Two-sided bounds on the three lowest P° levels of charges −1/2, −1, +3 with masses 10, 1, ∞

Particles 1, 2 and 3 have charges −1/2, −1, +3 and masses 10, 1, ∞, and move in continuous space. With ħ = 1,
H = p₁²/20 + p₂²/2 − 1.5/r₁ − 3/r₂ + 0.5/r₁₂,
where r₁ and r₂ are measured from particle 3.
The P° sector has L = 1 and odd parity. Its continuum starts at E∞ = −11.25, the 1s energy of the pair (1, 3). Enclose its lowest levels E₁ ≤ E₂ ≤ E₃, relative to the binding energies Bₖ = E∞ − Eₖ.

Bounds and the final ranges are rounded outwards (lower ends down, upper ends up). Gaps, shortfalls and percentages come from the printed numbers, unless stated otherwise.

Dropping the repulsion. Removing the positive term 0.5/r₁₂ lowers every level and leaves the hydrogenic energies −11.25/n₁² − 4.5/n₂², of which those with both particles above 1s lie in the continuum. So E₁ ≥ −12.3750 (1s2p), E₂ ≥ −11.7500 (1s3p), E₃ ≥ −11.5313 (1s4p) and E₄ ≥ −11.4300 (1s5p). Particle 1's orbital is named first. The radial functions begin 1s ∝ exp(−15r₁), 2p ∝ r₂ exp(−1.5r₂), 3p ∝ r₂(1 − 0.5r₂) exp(−r₂), 4p ∝ r₂(1 − 0.75r₂ + 0.1125r₂²) exp(−0.75r₂) and 5p ∝ r₂(1 − 0.9r₂ + 0.216r₂² − 0.0144r₂³) exp(−0.6r₂).

Bazley's projection. Part of the repulsion can be put back: summed over the lowest j of these states, Cauchy–Schwarz gives 1/r₁₂ ≥ Σ |m⟩(D⁻¹)ₘₙ⟨n| with Dₘₙ = ⟨m|r₁₂|n⟩. For 1s2p, 1s3p, 1s4p and 1s5p,
D ≈ [1.67, −0.589, −0.246, −0.149; −0.589, 4.17, −1.25, −0.513; −0.246, −1.25, 7.67, −2.13; −0.149, −0.513, −2.13, 12.2],
0.5D⁻¹ ≈ [0.322, 0.0533, 0.0218, 0.00998; 0.0533, 0.137, 0.0271, 0.0111; 0.0218, 0.0271, 0.0743, 0.0144; 0.00998, 0.0111, 0.0144, 0.0441],
whose diagonal keeps 86%, 82%, 79% and 74% of their mean repulsions 0.375, 0.167, 0.0937 and 0.0600. Adding such a matrix, unrounded, to the j energies and diagonalizing gives the bounds below, for some of the j tried. States left out keep their energies, and are named in brackets where they set a bound.
j | up to | E₁ ≥ | E₂ ≥ | E₃ ≥ | E₄ ≥
1 | 1s2p | −12.0756 | −11.7500 (1s3p) | −11.5313 (1s4p) | −11.4300 (1s5p)
2 | 1s3p | −12.0644 | −11.6193 | −11.5313 (1s4p) | −11.4300 (1s5p)
3 | 1s4p | −12.0612 | −11.6143 | −11.4570 | −11.4300 (1s5p)
4 | 1s5p | −12.0598 | −11.6126 | −11.4548 | −11.3814
5 | 1s6p | −12.0590 | −11.6118 | −11.4539 | −11.3807
14 | 1s15p | −12.0575 | −11.6104 | −11.4526 | −11.3795

Temple and Lehmann. Take the bound on E₄ as ρ = −11.3795. No level lies between E₃ and ρ, so (H − E₃)(H + 11.3795) ≥ 0. Any ψ with ⟨H⟩ < −11.3795 and variance σ² then gives E₃ ≥ ⟨H⟩ − σ²/(−11.3795 − ⟨H⟩). Temple's bound uses the third Rayleigh–Ritz function, and Lehmann's the function that maximizes the right-hand side, among
ψ = [w₂P(Ω) + w₁P(Ω − 2)] exp(−15r₁ − 0.62r₂) + [w₂P(Ω − 1) + w₁P(Ω − 2)] exp(−15r₁ − 3.2r₂) + [w₂P(Ω − 2) + w₁P(Ω − 3)] exp(−15r₁ − 17r₂),
where wⱼ = xⱼ + iyⱼ, and each P(n) is any polynomial of degree n in r₁, r₂, r₁₂ (absent for n < 0). For φ = w₂ exp(−15r₁ − 0.62r₂), with θᵢ the angle at particle i,
Hφ/φ ≈ −11.4422 − 1.76/r₂ + 0.5/r₁₂,
[H, r₁₂]φ/φ ≈ −2.1/r₁₂ + 1.5 cos θ₁ + 0.62 cos θ₂ + w₁/(w₂r₁₂),
so a factor 1 + (5/11)r₁₂ cancels φ's pole at r₁₂ = 0. The table gives the Ritz upper bound, that function's variance, the two lower bounds, and the gap from Lehmann to Ritz.
Ω | terms | Ritz | σ² | Temple | Lehmann | gap/B₃ | seconds
1 | 5 | −9.59 | 13.9 | – | – | – | 0.01
2 | 17 | −11.44530 | 1.23e-4 | −11.4472 | −11.44622 | 0.0047 | 0.04
3 | 43 | −11.445330 | 6.69e-6 | −11.44544 | −11.445392 | 3.2e-4 | 0.1
4 | 89 | −11.4453303 | 9.41e-7 | −11.445345 | −11.4453390 | 4.5e-5 | 0.3
5 | 161 | −11.44533038 | 2.08e-7 | −11.4453336 | −11.4453319 | 7.8e-6 | 1
6 | 265 | −11.445330384 | 3.87e-8 | −11.44533098 | −11.44533064 | 1.3e-6 | 4
Up to Ω = 1 the Ritz value exceeds −11.3795, so no lower bound is given. Interval arithmetic certifies −11.44533064 ≤ E₃ ≤ −11.445330384, and the upper bound gives the scale B₃ ≈ 0.1953.

A certificate of 10 terms:
ψ = (1 − 0.624r₂ + 0.0779r₂²) w₂ exp(−15r₁ − 0.62r₂) + (−0.15r₂ + 0.167r₁₂ − 0.61r₁r₂ + 0.607r₁r₁₂) w₂ exp(−15r₁ − 3.2r₂) + (−0.0706 − 0.387r₁ + 0.0883r₁₂) w₁ exp(−15r₁ − 3.2r₂)
has ⟨H⟩ ≈ −11.445309 and σ² ≈ 1.654e-5. Subtracting 1.654e-5/0.065809 gives E₃ ≥ −11.44557, which is 0.0012 B₃ short of the upper bound. Refitting without each term in turn, with unrounded coefficients, multiplies the shortfall by 530, 590, 670, 2.0, 2.9, 1.6, 1.6, 2.3, 1.8, 1.9.

What mattered for E₃. With the space at Ω = 4 restricted in one way at a time, the unrounded bounds lie this far from the unrounded Ritz value at Ω = 6, in units of B₃:
restriction | terms | Ritz above | Lehmann below
full space | 89 | 3.4e-8 | 4.4e-5
without exp(−15r₁ − 3.2r₂) | 59 | 3.1e-5 | 0.0080
without exp(−15r₁ − 17r₂) | 75 | 3.9e-8 | 5.4e-5
no r₁₂ in P | 46 | 2.6e-5 | 0.011
even powers of r₁₂ in P | 59 | 3.0e-6 | 0.0052
P linear in r₁₂ | 72 | 1.9e-7 | 3.2e-4
P quadratic in r₁₂ | 84 | 3.5e-8 | 4.9e-5
only the factor w₂ | 65 | 2.1e-5 | 0.0032
exact cusps for each factor and exponential | 52 | 3.9e-4 | 0.019

Level 2. The lower bound on E₃, rounded down, now serves as ρ = −11.446, with
ψ = [w₂P(Ω) + w₁P(Ω − 2)] exp(−15r₁ − 1.1r₂) + [w₂P(Ω − 1) + w₁P(Ω − 2)] exp(−15r₁ − 2.9r₂) + [w₂P(Ω − 2) + w₁P(Ω − 3)] exp(−15r₁ − 7.6r₂). Its first term has Hφ/φ ≈ −11.855 − 0.8/r₂ + 0.5/r₁₂.
Ω | terms | Ritz | σ² | Temple | Lehmann | gap/B₂ | seconds
1 | 5 | −11.54969 | 0.0954 | −12.47 | −11.90 | 1.0 | 0.01
2 | 17 | −11.59516 | 0.0118 | −11.675 | −11.6003 | 0.015 | 0.04
3 | 43 | −11.59720 | 6.06e-4 | −11.6013 | −11.59734 | 4.0e-4 | 0.1
4 | 89 | −11.5972621 | 1.66e-5 | −11.59738 | −11.5972693 | 2.1e-5 | 0.4
5 | 161 | −11.59726307 | 4.38e-7 | −11.5972660 | −11.59726385 | 2.2e-6 | 1
6 | 265 | −11.59726309 | 3.92e-8 | −11.59726335 | −11.59726324 | 4.3e-7 | 4
At Ω = 2, by the unrounded values, Lehmann gives up about 0.0021 in ⟨H⟩ to cut σ² from 0.0118 to 0.00106. So −11.59726324 ≤ E₂ ≤ −11.59726309, and the upper bound gives the scale B₂ ≈ 0.3473.

A certificate of 9 terms:
ψ = (1 − 0.276r₂ − 0.0248r₂³) w₂ exp(−15r₁ − 1.1r₂) + (−0.123 − 0.262r₂ + 0.179r₁₂) w₂ exp(−15r₁ − 2.9r₂) + (−0.0576 − 0.373r₁ + 0.0898r₁₂) w₁ exp(−15r₁ − 2.9r₂)
has ⟨H⟩ ≈ −11.596329 and σ² ≈ 2.22e-4. Subtracting 2.22e-4/0.150329 gives E₂ ≥ −11.59781, which is 0.0016 B₂ short of the upper bound. Refitted without each term in turn, the shortfall grows by factors of 45, 14, 170, 2.3, 2.4, 5.6, 1.7, 1.7, 1.8.

Uncertified moments of three trial functions for E₂, where a cusp is the mean logarithmic slope of ψ at contact:
function | Ritz, Ω = 2 | Lehmann, Ω = 2 | Ritz, Ω = 6
⟨r₁⟩ | 0.1000 | 0.1000 | 0.1000
⟨r₂⟩ | 4.755 | 4.505 | 4.999
⟨r₁₂⟩ | 4.756 | 4.507 | 5.001
⟨1/r₁₂⟩ | 0.2889 | 0.3120 | 0.2777
cusp in r₁ (Kato's value: −15) | −15.00 | −15.00 | −15.00

Level 1. The lower bound on E₂, rounded down, now serves as ρ = −11.598, with
ψ = [w₂P(Ω) + w₁P(Ω − 2)] exp(−15r₁ − 2.1r₂) + [w₂P(Ω − 1) + w₁P(Ω − 2)] exp(−15r₁ − 3.6r₂) + [w₂P(Ω − 2) + w₁P(Ω − 3)] exp(−15r₁ − 6.3r₂). Its first term has Hφ/φ ≈ −13.455 + 1.2/r₂ + 0.5/r₁₂.
Ω | terms | Ritz | σ² | Temple | Lehmann | gap/B₁ | seconds
0 | 1 | −11.67 | 1.07 | −27 | −27 | 20 | 0.01
1 | 5 | −12.004 | 0.150 | −12.38 | −12.078 | 0.095 | 0.01
2 | 17 | −12.0302 | 0.0153 | −12.066 | −12.0326 | 0.0031 | 0.04
3 | 43 | −12.031345 | 6.32e-4 | −12.0329 | −12.031410 | 8.3e-5 | 0.1
4 | 89 | −12.0313734 | 1.71e-5 | −12.031413 | −12.0313771 | 4.7e-6 | 0.3
5 | 161 | −12.03137392 | 6.08e-7 | −12.0313754 | −12.03137436 | 5.6e-7 | 1
6 | 265 | −12.031373935 | 7.31e-8 | −12.03137411 | −12.031374026 | 1.2e-7 | 4
At Ω = 2, by the unrounded values, Lehmann gives up about 0.0027 in ⟨H⟩ to cut σ² from 0.0153 to 0.00214. So −12.031374026 ≤ E₁ ≤ −12.031373935, and the upper bound gives the scale B₁ ≈ 0.7814.

A certificate of 8 terms:
ψ = (r₂ − 0.18r₂² − 0.15r₁r₂ + 0.15r₁r₁₂ + 0.15r₂³) w₂ exp(−15r₁ − 2.1r₂) + (0.47 + 0.1r₁₂) w₂ exp(−15r₁ − 3.6r₂) + (−0.26r₁) w₁ exp(−15r₁ − 3.6r₂)
has ⟨H⟩ ≈ −12.028863 and σ² ≈ 0.00148. Subtracting 0.00148/0.430863 gives E₁ ≥ −12.03230, which is 0.0012 B₁ short of the upper bound. Refitted without each term in turn, the shortfall grows by factors of 170, 5.4, 1.3, 1.3, 24, 240, 2.3, 1.5.

Lehmann's bound on E₁ at Ω = 4, with other proved values of ρ, each rounded down, and its shortfall from the upper bound −12.031373935:
level that ρ bounds, and how | ρ | E₁ ≥ | shortfall/B₁
E₂, no repulsion | −11.75 | −12.0313808 | 8.8e-6
E₂, Bazley, j = 14 | −11.611 | −12.0313777 | 4.8e-6
E₂, as above | −11.598 | −12.0313771 | 4.1e-6
Lehmann's method can also skip a level. Bazley gives E₃ ≥ −11.453, and if (H − E)(H + 11.453) is negative on a two-dimensional space, then two levels lie in between, so E₁ > E. At Ω = 4 that gives E₁ ≥ −12.0313767, and cuts the shortfall from 4.1e-6 to 3.5e-6 B₁.

Bazley's slack. At j = 14, with an eigenvector of about 0.992 1s2p − 0.12 1s3p − 0.035 1s4p − 0.017 1s5p + …, the bound E₁ ≥ −12.0575 falls short of the best upper bound by 0.033 B₁. By the unrounded bounds, adding the single state 2s2p recovers 0.0051% of the shortfall, 2p2s 0.20%, 2p3s 0.0037% and 2p3d 0.11%. Adding 2s3p or 3s2p recovers under 0.001%. These gains needn't add, and these states together recover 0.34%.

What follows. Far out, particle 2 feels −2.5/r, so B = 3.125/ν² defines an effective quantum number ν. The last 3 columns show how far each lower bound falls short of the best upper one, divided by that level's scale.
k | Bₖ | ν | no repulsion | Bazley | Lehmann
1 | 0.781373935 to 0.781374026 | 1.99984 to 1.99985 | 0.44 | 0.033 | 1.2e-7
2 | 0.34726309 to 0.34726324 | 2.99982 to 2.99983 | 0.44 | 0.038 | 4.3e-7
3 | 0.195330384 to 0.195330640 | 3.99981 to 3.99982 | 0.44 | 0.037 | 1.3e-6